Bounds on the spread of a 7σ hole in HSiP

HSiP is linear, in the order H–Si–P along z. It has Si–H = 1.49 Å and Si–P = 1.96 Å. Ĥ is the Coulomb Hamiltonian of 10 electrons (20 more are frozen) in 9 orbitals: 7σ² 8σ² 9σ² 3π⁴ of Hartree–Fock (RHF) in cc-pVDZ, and the 4 virtual combinations closest to the STO-3G space. Its rounded integrals define a finite-basis problem, not the continuum one. Energies are in eV, with totals counted from E(RHF) = −630.169 Eh. The Fock levels are 7σ −22.03 (58% on P), 8σ −17.38, 9σ −11.51 (65% on P), 3π −8.74 (59% on P), 4π 4.40 (59% on Si), 10σ 5.53 (39% on Si) and 11σ 18.23 (55% on Si). Percentages are uncertified weights of orbitals on atoms and, below, of vectors in excitations i → a of the RHF determinant (only the largest are listed).

ψ is the lowest of 1436 ¹A₁ states (in C₂v). An electron is suddenly removed from 7σ. Bound the probability F(t) that the ion is left less than t above ψ, from k Lanczos steps on the normalized hole state. Their diagonal and off-diagonal elements a_k and b_k are fixed by its first 2k energy moments (ψ comes from an untimed, verified diagonalization). Bounds are rounded outwards. Widths are taken from the printed bounds; other table entries, intermediate steps and diagnostics use unrounded values.

The 7σ spin orbital has occupation 0.9939, and its hole spreads over 2308 ²A₁ states with mean a₁ = 22.183, against Koopmans' 22.03. The variance, b₁² = 4.300², is 22% 8σ 3π → 4π, 14% 9σ 3π → 4π and 11% 7σ 8σ → 10σ. By Cantelli, F(14) ≤ 4.300²/(4.300² + 8.183²) ≈ 0.217 and F(38) ≥ 15.817²/(4.300² + 15.817²) ≈ 0.931.

With a₂ = 30.702 and b₂ = 11.455, the orthonormal polynomials at t = 26 are p₁ = 3.817/4.300 = 0.8877 and p₂ = (−4.702×0.8877 − 4.300)/11.455 = −0.7398. So a line at 26 can hold at most 1/(1 + 0.8877² + 0.7398²) ≈ 0.429. It does so when the Lanczos matrix is extended to 3×3 with the diagonal element 26 − 11.455×0.8877/(−0.7398) ≈ 39.7, which gives the rounded weights 0.5626 at 18.9, 0.4282 at 26 and 0.0092 at 47.8. By the Chebyshev–Markov–Stieltjes inequalities, its weight below t, without and with that line, encloses the true one: F(26) is in [0.562, 0.991]. No gap is needed.

The chain goes on with (a, b) = (38.5, 14.9), (48.1, 20.9), …, and 32 steps take 200 ms. The table bounds F(t), and its last row the most that any cell of a fine partition of the energy axis can hold:
t | k = 1 | k = 2 | k = 4 | k = 8 | k = 16 | k = 32
14 | [0, 0.217] | [0, 0.097] | [0, 0.046] | [0, 0.039] | [0.002, 0.011] | [0.003, 0.004]
18 | [0, 0.515] | [0, 0.410] | [0, 0.397] | [0.008, 0.321] | [0.035, 0.231] | [0.058, 0.082]
20 | [0, 0.796] | [0, 0.790] | [0.027, 0.684] | [0.051, 0.626] | [0.128, 0.509] | [0.329, 0.404]
22 | [0, 0.999] | [0.061, 0.955] | [0.158, 0.892] | [0.221, 0.839] | [0.324, 0.717] | [0.379, 0.530]
24 | [0.151, 1] | [0.340, 0.980] | [0.368, 0.972] | [0.446, 0.949] | [0.533, 0.920] | [0.714, 0.877]
26 | [0.440, 1] | [0.562, 0.991] | [0.612, 0.985] | [0.675, 0.974] | [0.795, 0.945] | [0.841, 0.920]
30 | [0.767, 1] | [0.779, 1] | [0.859, 0.993] | [0.891, 0.987] | [0.912, 0.981] | [0.935, 0.973]
38 | [0.931, 1] | [0.945, 1] | [0.961, 1] | [0.972, 0.998] | [0.979, 0.995] | [0.984, 0.993]
any one line | ≤ 1 | ≤ 0.93 | ≤ 0.74 | ≤ 0.63 | ≤ 0.48 | ≤ 0.43

Diagonalization (uncertified) finds the main lines 0.24 at 18.84 (31% 8σ 3π → 4π), 0.089 at 19.51 (25% 9σ² → 10σ), 0.061 at 22.08 (36% 3π³ → 4π 10σ) and 0.30 at 23.01 (28% 7σ hole). The widest interval left, at t = 24, is 0.99 eV from the line at 23.01. At k = 16, the moments prove that no state of the ion holds half of the 7σ hole, so the orbital picture fails for it.

For each hole, the same bounds on F at a window's two ends bound the weight in it:
hole | occupation | a₁ | b₁ | k | heaviest Ritz line | window | weight in it
7σ | 0.994 | 22.18 | 4.30 | 32 | 0.410 at 22.83 | 21 to 25 | [0.369, 0.536]
8σ | 0.987 | 17.50 | 4.36 | 32 | 0.360 at 15.36 | 13 to 17 | [0.710, 0.834]
9σ | 0.982 | 11.98 | 4.33 | 32 | 0.929 at 10.96 | 9 to 13 | [0.929, 0.930]
3π | 0.968 | 9.37 | 2.74 | 32 | 0.977 at 8.98 | 7 to 11 | [0.976, 0.978]